A parabolic quantum dot with Dresselhaus coupling

An electron in the continuum plane has H = ½π² + ½r² + 0.75(σ_xπ_x − σ_yπ_y), with π = p, Pauli matrices σ and ħ = m = e = 1. Enclose E, the lowest level with J = L_z − σ_z/2 = 1/2.

Bounds, including intermediate ones, are rounded outwards (lower ones down, upper ones up). Relative gaps and percentages come from the printed numbers.

With n₊ and n₋ circular quanta, L_z = n₊ − n₋ and the energy is 1 + n₊ + n₋. The coupling raises n₊ while turning ↓ to ↑, with the squared element 0.5625(n₊ + 1), and raises n₋ while turning ↑ to ↓, with 0.5625(n₋ + 1). The sector is a chain with energies aᵢ and bonds bᵢ from i to i + 1:
i | n₊, n₋, spin | aᵢ | bᵢ²
0 | 0, 0, ↓ | 1 | 0.5625
1 | 1, 0, ↑ | 2 | 0.5625
2 | 1, 1, ↓ | 3 | 1.125
3 | 2, 1, ↑ | 4 | 1.125
4 | 2, 2, ↓ | 5 | 1.6875
5 | 3, 2, ↑ | 6 | 1.6875
6 | 3, 3, ↓ | 7 | 2.25
7 | 4, 3, ↑ | 8 | 2.25

Read as a gauge field, the coupling costs 0.5625, and the diamagnetic inequality gives H ≥ 1 − 0.5625 = 0.4375.

Cutting the chain gives upper bounds. For lower bounds, Cauchy–Schwarz trades each bond b of the tail for shifts −w and −b²/w of its two sites. If the tail then stays above ε, there are at most as many levels below ε as negative pivots dᵢ = aᵢ − ε − bᵢ²/dᵢ₊₁.

Keep 3 sites, with w alternating between 0.36 and 0.29 from b₂ on. Site 3 becomes 4 − 0.29 − 1.125/0.36 ≥ 0.585, and site 4 becomes 5 − 0.36 − 1.125/0.29 ≥ 0.760. Every two sites these rise by 0.44 and 0.060. At ε = 0.531:
  d₂ = 2.469 − 0.36 ≈ 2.109
  d₁ = 1.469 − 0.5625/2.109 ≈ 1.2023
  d₀ = 0.469 − 0.5625/1.2023 ≈ 0.0011
With no negative pivots, E ≥ 0.531. The plain cut at ε = 0.543 has
  d₂ = 2.457
  d₁ = 1.457 − 0.5625/2.457 ≈ 1.2281
  d₀ = 0.457 − 0.5625/1.2281 ≈ −0.0010
With one negative pivot, E ≤ 0.543.

Keep 6 sites, with w alternating between 0.29 and 0.32 from b₅ on. Site 6 becomes 7 − 0.32 − 1.6875/0.29 ≥ 0.8610344, and site 7 becomes 8 − 0.29 − 2.25/0.32 ≥ 0.6787500. Every two sites these rise by 0.060 and 0.24. At ε = 0.5320675:
  d₅ = 5.4679325 − 0.29 ≈ 5.1779325
  d₄ = 4.4679325 − 1.6875/5.1779325 ≈ 4.14203022
  d₃ = 3.4679325 − 1.125/4.14203022 ≈ 3.196326563
  d₂ = 2.4679325 − 1.125/3.196326563 ≈ 2.1159659603
  d₁ = 1.4679325 − 0.5625/2.1159659603 ≈ 1.2020964655
  d₀ = 0.4679325 − 0.5625/1.2020964655 ≈ 0.0000000036
With no negative pivots, E ≥ 0.5320675. The plain cut at ε = 0.5320718 has
  d₅ = 5.4679282
  d₄ = 4.4679282 − 1.6875/5.467928 ≈ 4.1593104
  d₃ = 3.4679282 − 1.125/4.1593104 ≈ 3.1974507
  d₂ = 2.4679282 − 1.125/3.1974507 ≈ 2.1160854
  d₁ = 1.4679282 − 0.5625/2.1160854 ≈ 1.20210717
  d₀ = 0.4679282 − 0.5625/1.20210717 ≈ −0.00000013
With one negative pivot, E ≤ 0.5320718.

In exact arithmetic, with gaps relative to the oscillator energy 1:
sites | first w | lower | upper | relative gap | seconds
1 | 0.48 | 0.51 | 1.01 | 0.50 | 0.04
2 | 0.29 | 0.525 | 0.599 | 0.074 | 0.03
3 | 0.36 | 0.531 | 0.543 | 0.012 | 0.04
4 | 0.29 | 0.53199 | 0.53299 | 0.0010 | 0.04
5 | 0.33 | 0.532066 | 0.532141 | 7.5e-5 | 0.04
6 | 0.29 | 0.5320675 | 0.5320718 | 4.3e-6 | 0.04
8 | 0.29 | 0.5320677450 | 0.5320677534 | 8.4e-9 | 0.04

The eigenstate's weights on sites 0 to 5 are about 0.6925, 0.2696, 0.0339, 0.0037, 2.4e-4 and 1.5e-5 (uncertified). They give ⟨σ_z⟩ ≈ −0.453. Second-order perturbation theory from site 0 gives 1 − 0.5625/1 ≈ 0.4375, which is below the best lower bound by 9.5% of 1.

The lowest level at six values of J:
J | without the coupling | lower | upper
3/2 | 2 | 1.25058 | 1.25059
1/2 | 1 | 0.53206 | 0.53207
−1/2 | 1 | 0.53206 | 0.53207
−3/2 | 2 | 1.25058 | 1.25059
−5/2 | 3 | 2.02740 | 2.02741
−7/2 | 4 | 2.83638 | 2.83639